Building a superpotential for the exponential well in two dimensions, one function at a time

In the continuum in two dimensions, H = −∇² + V(r) (ħ = 1, mass ½), with V(r) = −25e^(−r). Bound the lowest level E with m = 0 and with |m| = 2 by factorizing H. Errors are relative to the binding energy.

Bounds are rounded outwards (lower ones down, upper ones up). Errors come from the printed numbers, unless stated otherwise.

For m = 0 and any φ(r), let A = d/dr − 1/(2r) + φ. On reduced radial functions H = A†A + L, where L = V + φ′ + φ/r − φ², so E ≥ inf L (Barta), as A†A ≥ 0. If the solution of Au = 0 has a finite norm and energy, it gives the upper bound ⟨L⟩. Maximizing inf L is a convex problem. Of 27 candidate terms, each step adds the one that does best and can be rounded and proved in interval arithmetic, with near ties going to the shorter formula. A few of the others, picked by rank, are compared with it, using unrounded and uncertified optima. The tables give each step's bounds, L at a few radii, and the time to round and prove the lower bound. Errors are measured from the middle of the node count's interval.

1. Alone, r/√(0.25 + r²) leaves an error of 6.8%. Using r/(0.25 + r²) instead would make it 2.2 times as large, and using r e^(−2r) instead would make it 2.3 times as large. With φ = 2.9r/√(0.25 + r²), L = 5.8/√(0.25 + r²) − 8.41r²/(0.25 + r²) − 2.9r²/(0.25 + r²)^(3/2) − 25e^(−r) ≥ −13.49, tightest at r ≈ 0 and 0.66. Here u = √r exp(−2.9√(0.25 + r²)).
2. Adding r e^(−10r) removes 54% of the error. That gain would be 99% as large with r e^(−25r²), 92% with a constant and under 1% with 1/r. With φ = 2.5r/√(0.25 + r²) + 1.1r e^(−10r), L = 5/√(0.25 + r²) − 6.25r²/(0.25 + r²) − 2.5r²/(0.25 + r²)^(3/2) − 25e^(−r) + 2.2e^(−10r) − 11r e^(−10r) − 5.5r²e^(−10r)/√(0.25 + r²) − 1.21r²e^(−20r) ≥ −13.03, tightest at r ≈ 0.48. Here u = √r exp(−2.5√(0.25 + r²) + 0.011e^(−10r) + 0.11r e^(−10r)).
3. Adding r e^(−0.5r) removes 78% of the error. That gain would be 97% as large with r/(4 + r²), under 1% with 1/√r and under 1% with a constant. With φ = 1.4r/√(0.25 + r²) + 2r e^(−10r) + 2.27r e^(−0.5r), φ′ = 2.8/(1 + 4r²)^(3/2) + (2 − 20r)e^(−10r) + 1.135(2 − r)e^(−0.5r) and L ≥ −12.719, tightest at r ≈ 0.16 and 0.66.
4. Adding r e^(−5r) removes 93% of the error. That gain would be 89% as large with r/(0.25 + r²). With φ = 0.78r/√(0.25 + r²) + 0.1r e^(−10r) + 3.2664r e^(−0.5r) + 1.304r e^(−5r), φ′ = 1.56/(1 + 4r²)^(3/2) + (0.1 − r)e^(−10r) + 1.6332(2 − r)e^(−0.5r) + 1.304(1 − 5r)e^(−5r) and L ≥ −12.6386, tightest at r ≈ 0.13, 0.41 and 0.95.
5. Adding r e^(−0.25r²) removes 43% of the error. That gain would be 70% as large with r/(4 + r²). With φ = 0.65r/√(0.25 + r²) + 0.14r e^(−10r) + 4.23r e^(−0.5r) + 1.165r e^(−5r) − 0.588r e^(−0.25r²), φ′ = 1.3/(1 + 4r²)^(3/2) + (0.14 − 1.4r)e^(−10r) + 2.115(2 − r)e^(−0.5r) + 1.165(1 − 5r)e^(−5r) + 0.294(r² − 2)e^(−0.25r²) and L ≥ −12.636, tightest at r ≈ 0.14, 0.47 and 1.1.

A validated node count gives −12.6325820 < E < −12.6325819.
step | lower | error | upper | error | L(0.04) | L(0.21) | L(0.44) | L(0.77) | L(1) | time
1 | −13.49 | 6.8% | −12.612 | 0.16% | −12.55 | −11.63 | −12.96 | −13.40 | −12.81 | 10 ms
2 | −13.03 | 3.1% | −12.573 | 0.47% | −12.96 | −12.74 | −13.01 | −12.45 | −11.51 | 30 ms
3 | −12.719 | 0.68% | −12.6314 | 0.0094% | −11.969 | −12.686 | −12.649 | −12.698 | −12.542 | 50 ms
4 | −12.6386 | 0.048% | −12.632487 | 0.00075% | −12.6067 | −12.6349 | −12.6382 | −12.6336 | −12.6377 | 90 ms
5 | −12.636 | 0.027% | −12.6325786 | 0.000027% | −12.5905 | −12.6325 | −12.6358 | −12.6318 | −12.6348 | 0.1 s

Refitting without one term multiplies the final unrounded error by 56 (r/√(0.25 + r²)), 1.8 (r e^(−10r)), 5.3 (r e^(−0.5r)), 20 (r e^(−5r)) and 1.7 (r e^(−0.25r²)). At step 5 the dual optimum (uncertified), the lowest-energy distribution that these terms can't rule out, puts probabilities 0.23, 0.63 and 0.14 at r ≈ 0.137, 0.474 and 1.13. Its ⟨r⟩ ≈ 0.488 and ⟨V⟩ ≈ −15.9 compare with the true 0.485 and −16.0.

For |m| = 2, L = V + φ′ + 5φ/r − φ².

1. Alone, a constant leaves an error of 29%. Using r/√(0.25 + r²) instead would make it about the same, and using r/(1 + r²) instead would make it 1.2 times as large. With φ = 1.84, L = 9.2/r − 3.3856 − 25e^(−r) ≥ −3.39, tightest at r ≈ 1.0 and ∞. Here u = r^(5/2) exp(−1.84r).
2. Adding r e^(−0.5r) removes 94% of the error. That gain would be 98% as large with r/(4 + r²). With φ = 0.3 + 2.5r e^(−0.5r), L = 1.5/r − 0.09 + 15e^(−0.5r) − 2.75r e^(−0.5r) − 25e^(−r) − 6.25r²e^(−r) ≥ −2.67, tightest at r ≈ 0.71 and 1.5. Here u = r^(5/2) exp(−0.3r + 10e^(−0.5r) + 5r e^(−0.5r)).
3. Adding 1/(0.5 + r) removes 71% of the error. That gain would be 98% as large with r/√(1 + r²). With φ = 1.3 + 1.58r e^(−0.5r) − 0.65/(0.5 + r), L = 6.5/r − 1.69 − 3.25/(r(0.5 + r)) + 1.69/(0.5 + r) + 9.48e^(−0.5r) − 4.898r e^(−0.5r) + 0.2275/(0.5 + r)² + 2.054r e^(−0.5r)/(0.5 + r) − 25e^(−r) − 2.4964r²e^(−r) ≥ −2.635, tightest at r ≈ 0.95.

A validated node count gives −2.620693 < E < −2.620692.
step | lower | error | upper | error | L(0.4) | L(0.92) | L(1.4) | L(2) | L(3) | time
1 | −3.39 | 29% | −2.523 | 3.7% | 2.86 | −3.35 | −2.98 | −2.17 | −1.56 | 5 ms
2 | −2.67 | 1.9% | −2.6125 | 0.31% | −2.388 | −2.659 | −2.667 | −2.612 | −2.129 | 10 ms
3 | −2.635 | 0.55% | −2.62019 | 0.019% | −2.430 | −2.635 | −2.634 | −2.624 | −2.465 | 40 ms

At step 2 the dual optimum (uncertified), the lowest-energy distribution that these terms can't rule out, puts probabilities 0.176 and 0.824 at r ≈ 0.684 and 1.54. Its ⟨r⟩ ≈ 1.39 and ⟨V⟩ ≈ −6.64 compare with the true 1.45 and −6.65.

These factorizations alone put the excitation energy between 9.997 and 10.016.